Does a stack of six dielectric layers reflect at every angle up to 90°?

An infinite stack of period 1 has thicknesses d = 0.1, 0.4, 0.15, 0.1, 0.05 and 0.2 and permittivities ε = 20, 16, 8, 2, 16 and 12.5. Let ν be the period over the vacuum wavelength, and λ = (2πν)². Light that has angle θ in vacuum obeys −(p u′)′ = λ w u, with p = 1 and w = ε − sin²θ for TE waves, or p = 1/ε and w = 1 − sin²θ/ε for TM waves. The first gap runs from ν₁ to ν₂. Is any frequency in it for both polarizations and all θ ≤ 90°?

Bounds are rounded outwards (lower ones down, upper ones up). Percentages come from the printed numbers.

As θ grows w falls, so by min–max every edge rises, and only ν₂ at 0° and ν₁ at 90° matter. At 0° the two polarizations have the same bands, so start there with TE. The edges are the two lowest antiperiodic eigenvalues λⱼ = 1/xⱼ, and by Hadamard's theorem the period's transfer matrix has (2 + tr T)/4 = Π(1 − λxⱼ). A layer with r = d/p, m = wd and φ² = λrm multiplies (u, pu′) by [[cos φ, r sin φ/φ], [−λm sin φ/φ, cos φ]]. The running product T is a power series with exact rational coefficients, shown here cut short and rounded:

through layer | r | m | T₁₁ | T₁₂ | T₂₁ | T₂₂
1 | 0.1 | 2 | 1 − 0.1λ + 0.0016667λ² | 0.1 − 0.0033333λ | −2λ + 0.066667λ² | 1 − 0.1λ + 0.0016667λ²
2 | 0.4 | 6.4 | 1 − 2.18λ + 0.77073λ² | 0.5 − 0.342λ | −8.4λ + 5.9973λ² | 1 − 2.02λ + 0.69713λ²
3 | 0.15 | 1.2 | 1 − 3.53λ + 1.9057λ² | 0.65 − 0.6945λ | −9.6λ + 9.4053λ² | 1 − 2.71λ + 1.3087λ²
4 | 0.1 | 0.2 | 1 − 4.5λ + 2.8847λ² | 0.75 − 0.97233λ | −9.8λ + 10.208λ² | 1 − 2.85λ + 1.4751λ²
5 | 0.05 | 0.8 | 1 − 5.01λ + 3.4885λ² | 0.8 − 1.1302λ | −10.6λ + 14.009λ² | 1 − 3.47λ + 2.3141λ²
6 | 0.2 | 2.5 | 1 − 7.38λ + 7.7299λ² | 1 − 2.0408λ | −13.1λ + 29.393λ² | 1 − 5.72λ + 6.1841λ²

The full, unrounded product has
(2 + tr T)/4 ≈ 1 − 3.275 λ + 3.478496 λ² − 1.467807 λ³ + 0.3304419 λ⁴ − 0.04614897 λ⁵ + …

The xⱼ are the Green's operator's eigenvalues, all positive, and Newton's identities give its traces sₙ = Σ xⱼⁿ:
s₁ = Σr Σm/4 = 1×13.1/4 = 3.275
s₂ ≈ 3.275 s₁ − 3.478496 × 2 ≈ 3.768633
s₃ ≈ 3.275 s₂ − 3.478496 s₁ + 1.467807 × 3 ≈ 5.353620
s₄ ≈ 3.275 s₃ − 3.478496 s₂ + 1.467807 s₁ − 0.3304419 × 4 ≈ 7.909231
s₅ ≈ 3.275 s₄ − 3.478496 s₃ + 1.467807 s₂ − 0.3304419 s₁ + 0.04614897 × 5 ≈ 11.96036

Since x₁ ≤ s₁, ν₁ ≥ 0.0879 (Lyapunov, Krein). The ratio sₙ/sₙ₋₁ bounds x₁ from below, being a weighted mean of the xⱼ. Likewise the roots of (s₃ − xs₂)(s₅ − xs₄) = (s₄ − xs₃)² are Ritz values, and bound x₁ and x₂ from below. From these s₂ to s₅, x² − 2.38377x + 1.28763 ≈ 0, so x₁ ≥ 1.5565 and x₂ ≥ 0.827. Each leaves less of s₅ for the other: x₁⁵ + x₂⁵ ≤ s₅, with x₂ ≤ x₁, gives x₁ ≤ 1.6319 and x₂ ≤ 1.24. The exact traces confirm all four. Without rounding, in terms of ν = 1/(2π√x), and ending at other traces, against a true gap of about 0.027734 (uncertified, from the roots of 2 + tr T):

last trace | ν₁ | ν₂ | share of the gap proved
1 | ≥ 0.0879 | ≥ 0.124 | none
2 | [0.114, 0.149] | ≥ 0.135 | none
3 | [0.120, 0.134] | ≥ 0.136 | 7.21%
4 | [0.1229, 0.1305] | [0.138, 0.332] | 27.0%
5 | [0.1245, 0.1276] | [0.143, 0.175] | 55.5%
6 | [0.12560, 0.12603] | [0.1505, 0.1562] | 88.2%
7 | [0.125758, 0.125801] | [0.15303, 0.15386] | 98.2%
8 | [0.1257741, 0.1257780] | [0.15344, 0.15356] | 99.7%
9 | [0.1257755, 0.1257760] | [0.153500, 0.153517] | 99.96%

For TM at 90°:

through layer | r | m | T₁₁ | T₁₂ | T₂₁ | T₂₂
1 | 2 | 0.095 | 1 − 0.095λ + 0.0015042λ² | 2 − 0.063333λ | −0.095λ + 0.0030083λ² | 1 − 0.095λ + 0.0015042λ²
2 | 6.4 | 0.375 | 1 − 1.903λ + 0.61796λ² | 8.4 − 5.6313λ | −0.47λ + 0.30263λ² | 1 − 2.045λ + 0.67925λ²
3 | 1.2 | 0.13125 | 1 − 2.5458λ + 1.1468λ² | 9.6 − 8.7783λ | −0.60125λ + 0.59286λ² | 1 − 3.2263λ + 1.6094λ²
4 | 0.2 | 0.05 | 1 − 2.671λ + 1.2783λ² | 9.8 − 9.4719λ | −0.65125λ + 0.72324λ² | 1 − 3.7113λ + 2.0652λ²
5 | 0.8 | 0.046875 | 1 − 3.2108λ + 1.9103λ² | 10.6 − 12.630λ | −0.698125λ + 0.86094λ² | 1 − 4.1894λ + 2.5817λ²
6 | 2.5 | 0.184 | 1 − 5.1861λ + 4.9438λ² | 13.1 − 25.733λ | −0.882125λ + 1.6264λ² | 1 − 6.3698λ + 6.0275λ²

The full, unrounded product has
(2 + tr T)/4 ≈ 1 − 2.88896 λ + 2.74282 λ² − 1.03843 λ³ + 0.210205 λ⁴ − 0.0264395 λ⁵ + …

s₁ = Σr Σm/4 = 13.1×0.882125/4 = 2.888959375
s₂ ≈ 2.88896 s₁ − 2.74282 × 2 ≈ 2.86045
s₃ ≈ 2.88896 s₂ − 2.74282 s₁ + 1.03843 × 3 ≈ 3.45512
s₄ ≈ 2.88896 s₃ − 2.74282 s₂ + 1.03843 s₁ − 0.210205 × 4 ≈ 4.29517
s₅ ≈ 2.88896 s₄ − 2.74282 s₃ + 1.03843 s₂ − 0.210205 s₁ + 0.0264395 × 5 ≈ 5.42710

From these s₂ to s₅, x² − 1.9629x + 0.86944 ≈ 0, so x₁ ≥ 1.2877 and x₂ ≥ 0.675. Then x₁ ≤ 1.3953 and x₂ ≤ 1.14. The exact traces confirm all four. Without rounding, in terms of ν = 1/(2π√x), and ending at other traces, against a true gap of about 0.021363:

last trace | ν₁ | ν₂ | share of the gap proved
1 | ≥ 0.0936 | ≥ 0.132 | none
2 | [0.122, 0.160] | ≥ 0.145 | none
3 | [0.129, 0.145] | ≥ 0.145 | none
4 | [0.1326, 0.1425] | [0.147, 0.405] | 21.1%
5 | [0.1347, 0.1403] | [0.149, 0.194] | 40.7%
6 | [0.1367, 0.1380] | [0.1550, 0.1627] | 79.6%
7 | [0.13720, 0.13734] | [0.1580, 0.1592] | 96.7%
8 | [0.137254, 0.137268] | [0.15854, 0.15869] | 99.6%
9 | [0.1372595, 0.1372608] | [0.158611, 0.158631] | 99.9%

So ν₁ at 90° lies in [0.1372595, 0.1372608] for TM, and nine traces likewise put it in [0.12994, 0.12995] for TE, against [0.153500, 0.153517] for ν₂ at 0°. Hence 0.1372608 < ν < 0.153500 is in the gap throughout, which is 59% of the gap proved at 0°.